Quantum bond vibrations in a C₁₈H₁₄ skeleton with three six-membered rings

In a Su–Schrieffer–Heeger model without Coulomb terms, 18 π electrons in all, each of spin ½, move on 18 carbon atoms, bonded along 1–2–3–4–5–6–7–8–9–10–5, 1–18–17–4, 6–11–12–13–14–15–16–11. The one-electron matrix h has −t on each of the 20 bonds, and each t is the coordinate of its own untruncated oscillator, with the potential (t − 1)²/κ and the quantum ω. In units of an unstrained bond's hopping, κ = 0.4 and ω = 0.1. Enclose the ground energy E, counted from the free oscillators' zero-point energy.

Bounds are rounded outwards (lower ones down, upper ones up), and both terms of a bond's energy are rounded so as to lower it. The tables' gaps come from the printed numbers.

At t = 1, det(x + h) = (x − 1)²(x + 1)²(x⁷ + 2x⁶ − 7x⁵ − 13x⁴ + 13x³ + 21x² − 7x − 8)(x⁷ − 2x⁶ − 7x⁵ + 13x⁴ + 13x³ − 21x² − 7x + 8). The occupied Hückel levels are −2.394, −2.081, −1.855, −1.335, −1.289, −1.000, −1.000, −0.824, −0.610, which before rounding give −24.778. A Lewis structure that doubles 1–18, 2–3, 4–17, 5–10, 6–7, 8–9, 11–16, 12–13, 14–15, at t = 1.4, gives E ≤ −9·2.4 = −21.6.

At any geometry the electrons' energy is at least −tr|X|, with X = h − μ, and tr|X| ≤ tr(A + XA⁻¹X)/2 for every matrix A > 0. That is quadratic in the t's, so H lies above a set of softened harmonic oscillators. For μ = 0 and a diagonal A, each atom adds −A/2. A bond gains −ct², with c the mean of 1/A on its two atoms, and its ground energy is −c/(1 − κc) + (ω/2)(√(1 − κc) − 1).
A = 1.9, as in McClelland's bound, gives E ≥ −18·0.95 − 20(0.6667 + 0.0056) = −30.546. Better, take A = 1.8 on the 14 atoms with two bonds and 2.2 on the four atoms with three bonds:
eleven bonds of type 2–2: c = 5/9, 1 − κc = 7/9, energy −0.7143 − 0.006
six bonds of type 2–3: c = 50/99, 1 − κc = 79/99, energy −0.633 − 0.0054
three bonds of type 3–3: c = 5/11, 1 − κc = 9/11, energy −0.5556 − 0.0048
So E ≥ −(14·1.8 + 4·2.2)/2 − 11·0.7203 − 6·0.6384 − 3·0.5604 = −30.4349.

From above, relaxing the bonds to t = 1 + κp, with p the bond order, moves the levels to −2.94, −2.60, −2.35, −1.65, −1.59, −1.27, −1.27, −1.05, −0.80, at an elastic cost of 3.138. From the unrounded levels, that determinant gives E ≤ −27.910, and mixing in states with one phonon and one electron–hole pair gives E ≤ −27.949 (30 ms). The unrounded levels' HOMO–LUMO gap goes from 1.221 to 1.591. The tables give upper minus lower bound relative to the upper bound's gain over Hückel, here 3.171. The choice A = |X|, with μ at the Fermi level, makes the inequality exact at one geometry. At the relaxed one its diagonal is 1.67, 1.69, 1.64, 1.96, 1.91, 1.91, 1.65, 1.68, 1.68, 1.65, 1.96, 1.64, 1.69, 1.67, 1.69, 1.64, 1.64, 1.69. The first two rows are worked above, and each later bound is a separate certificate with a full matrix A.
A | E ≥ | gap
a number | −30.546 | 82%
by number of bonds | −30.4349 | 78%
|X| with every t ≈ 1.25 | −28.074 | 3.9%
|X| at the relaxed geometry | −28.058 | 3.4%
optimized (4 ms) | −28.058 | 3.4%

At the relaxed geometry the comparison potential touches the true one and is convex, so for classical nuclei that geometry is the global minimum (to 10⁻⁶ in energy). The optimized A leaves frequencies of 0.81 to 0.90 times ω. Against the determinant it loses 0.148, 0.46% of that in the potential's minimum and 99.54% in zero-point energy, while the phonon admixture gains 0.039. Uncertified:
bonds | Hückel p | relaxed t | mean t in the lower bound
1–2, 1–18, 13–14, 14–15 | 0.66 | 1.26 | 1.26
2–3, 12–13, 15–16, 17–18 | 0.68 | 1.27 | 1.27
3–4, 4–17, 5–10, 6–7, 11–12, 11–16 | 0.62 | 1.25 | 1.25
4–5, 6–11 | 0.38 | 1.14 | 1.14
5–6 | 0.57 | 1.23 | 1.23
7–8, 9–10 | 0.67 | 1.27 | 1.27
8–9 | 0.65 | 1.26 | 1.26

one change | range of relaxed t | E ≥, relaxed A | E ≥, optimized A | E ≤ | gap
ω = 0.03 | as above | −27.955 | −27.955 | −27.922 | 1.0%
ω = 0.3 | as above | −28.353 | −28.348 | −28.017 | 10%
ω = 0.5 | as above | −28.649 | −28.633 | −28.075 | 17%
ω = 1 | as above | −29.387 | −29.326 | −28.191 | 33%
κ = 0.1 | 1.04 to 1.07 | −25.602 | −25.601 | −25.571 | 3.8%
κ = 0.2 | 1.07 to 1.14 | −26.423 | −26.422 | −26.364 | 3.7%
κ = 0.3 | 1.11 to 1.20 | −27.241 | −27.241 | −27.156 | 3.6%
κ = 1.2 | 1.36 to 1.81 | −34.554 | −34.551 | −34.285 | 2.8%
κ = 1.5 | 1.43 to 2.01 | −36.979 | −36.975 | −36.662 | 2.6%